Ground-state bootstrap of four capacitively coupled Josephson junctions

Superconducting islands 1, 2, 3 and 4 and the ground, 0, are joined by the junctions 1–0, 1–2, 1–4 and 3–0. A junction of the default area, 1, has capacitance C and Josephson energy 6, in units of e²/2C. A further capacitance 0.5C joins each of 1–2, 2–3 and 3–4. H = 4nᵀc⁻¹n + V, where c is the capacitance matrix in units of C, nⱼ = −i ∂/∂φⱼ counts Cooper pairs, with no cut-off, and
  V = −6 cos φ₁ − 6 cos φ₃ − 6 cos(φ₁ − φ₄) − 6 cos(φ₁ − φ₂).
Bound the ground energy E₀ on both sides.

Bounds, including derived ones, are rounded outwards (lower ones down, upper ones up). Gaps and growth factors come from the printed numbers.

Here c = [3.5, −1.5, 0, −1; −1.5, 2, −0.5, 0; 0, −0.5, 2, −0.5; −1, 0, −0.5, 1.5], so the charging energy is (82n₁² + 140n₁n₂ + 68n₁n₃ + 132n₁n₄ + 122n₂² + 92n₂n₃ + 124n₂n₄ + 82n₃² + 100n₃n₄ + 138n₄²)/29. The ground state is invariant under (φ₁, φ₂, φ₃, φ₄) → (−φ₁, −φ₂, −φ₃, −φ₄). For an angle θ, write i[H, θ] = 2κm with [θ, m] = i, and V′ = i[m, V]. The stationarity of m sin tθ is the recursion 2κt⟨m cos tθ m⟩ = ⟨V′ sin tθ⟩ − ½κt³⟨cos tθ⟩. For instance, at t = 1:
  θ = φ₁: κ = 82/29, m = (41n₁ + 35n₂ + 17n₃ + 33n₄)/41, V′ = (246 sin φ₁ + 102 sin φ₃ + 48 sin(φ₁ − φ₄) + 36 sin(φ₁ − φ₂))/41
    ⟨m cos θ m⟩ = (3567 − 1681⟨cos φ₁⟩ + 522⟨cos φ₂⟩ + 696⟨cos φ₄⟩ − 3567⟨cos 2φ₁⟩ − 1479⟨cos(φ₁ + φ₃)⟩ + 1479⟨cos(φ₁ − φ₃)⟩ − 696⟨cos(2φ₁ − φ₄)⟩ − 522⟨cos(2φ₁ − φ₂)⟩)/6724
  θ = φ₁ − φ₄: κ = 88/29, m = (2n₁ + n₂ − 2n₃ − 9n₄)/11, V′ = (12 sin φ₁ − 12 sin φ₃ + 66 sin(φ₁ − φ₄) + 6 sin(φ₁ − φ₂))/11
    ⟨m cos θ m⟩ = (957 + 174⟨cos φ₄⟩ − 484⟨cos(φ₁ − φ₄)⟩ + 87⟨cos(φ₂ − φ₄)⟩ − 174⟨cos(2φ₁ − φ₄)⟩ + 174⟨cos(φ₁ + φ₃ − φ₄)⟩ − 174⟨cos(φ₁ − φ₃ − φ₄)⟩ − 957⟨cos(2φ₁ − 2φ₄)⟩ − 87⟨cos(2φ₁ − φ₂ − φ₄)⟩)/1936

For a real periodic F, H is the local energy ε = (H exp F)/exp F plus a positive form in the operators ∂ⱼ − ∂ⱼF. Take
  F = 0.8 cos φ₁ + 0.8 cos φ₃ + 0.8 cos(φ₁ − φ₄) + cos(φ₁ − φ₂)
  ∂₁F = −0.8 sin φ₁ − 0.8 sin(φ₁ − φ₄) − sin(φ₁ − φ₂)
  ∂₂F = sin(φ₁ − φ₂)
  ∂₃F = −0.8 sin φ₃
  ∂₄F = 0.8 sin(φ₁ − φ₄)
  ε = (−2816 − 2710 cos φ₁ − 240 cos φ₂ − 2710 cos φ₃ − 256 cos φ₄ + 656 cos 2φ₁ + 544 cos(φ₁ + φ₃) − 2590 cos(φ₁ − φ₄) − 544 cos(φ₁ − φ₃) − 2750 cos(φ₁ − φ₂) − 160 cos(φ₂ − φ₄) + 656 cos 2φ₃ + 256 cos(2φ₁ − φ₄) + 240 cos(2φ₁ − φ₂) − 256 cos(φ₁ + φ₃ − φ₄) + 256 cos(φ₁ − φ₃ − φ₄) − 240 cos(φ₁ − φ₂ + φ₃) + 240 cos(φ₁ − φ₂ − φ₃) + 704 cos(2φ₁ − 2φ₄) + 160 cos(2φ₁ − φ₂ − φ₄) + 800 cos(2φ₁ − 2φ₂))/725
A sum of squares proves ε ≥ −15.6, so E₀ ≥ −15.6.

At level L, an operator O combines products of up to L of V's exponentials, and of up to L − 1 with one nⱼ. Every state has ⟨O†O⟩ ≥ 0, and the ground state is stationary and has ⟨O†[H, O]⟩ ≥ 0 too. The least and greatest ⟨H⟩ that they allow bound E₀, by exactly checked semidefinite duals. The gap is from the lower bound to the best trial energy, relative to the zero-point energy, E₀ − min V ≈ 10.4.

L | operators | lower, from ⟨O†O⟩ alone | lower | upper | gap | seconds
1 | 13 | −14.72 | −14.48 | none | 0.088 | 0.1
2 | 77 | −13.67 | −13.592 | −10.81 | 0.0028 | 32

Trial states give E₀ ≤ −10.39 (a product state) and E₀ ≤ −13.563 (all |nⱼ| ≤ 6). With constraints left out at level 2:

restriction | lower | distance from the best trial energy grows by
no exponential multiplies an nⱼ | −13.81 | ×8.5
no new operator uses φ₁ − φ₄ | −13.84 | ×9.6
no new operator uses φ₃ | −13.80 | ×8.2

The constraints bound other means too. The last two columns are uncertified.

mean of | certified at level 2, with ⟨H⟩ ≤ the trial energy | an optimum of ⟨O†O⟩ ≥ 0 at level 1 | product state
cos φ₁ | [0.751, 0.770] | 0.77 | 0.84
cos(φ₁ − φ₂) | [0.775, 0.790] | 0.79 | 0.55
cos(φ₁ − φ₄) | [0.732, 0.757] | 0.75 | 0.52
cos φ₃ | [0.751, 0.770] | 0.77 | 0.75

O = sin φ₁ − sin φ₃ − 0.4 sin(φ₁ − φ₄) − 0.8 sin(φ₁ − φ₂) has zero mean, ⟨O[H, O]⟩ ≤ 2.578 and ⟨O²⟩ ≥ 0.605, so E₁ − E₀ ≤ 4.262 (diagonalization gives 3.246). The harmonic approximation min V + ½Σω, with min V ≈ −24 and ω ≈ 3.67, 5.14, 6.55, 6.93, gives −12.855, which is provably too high.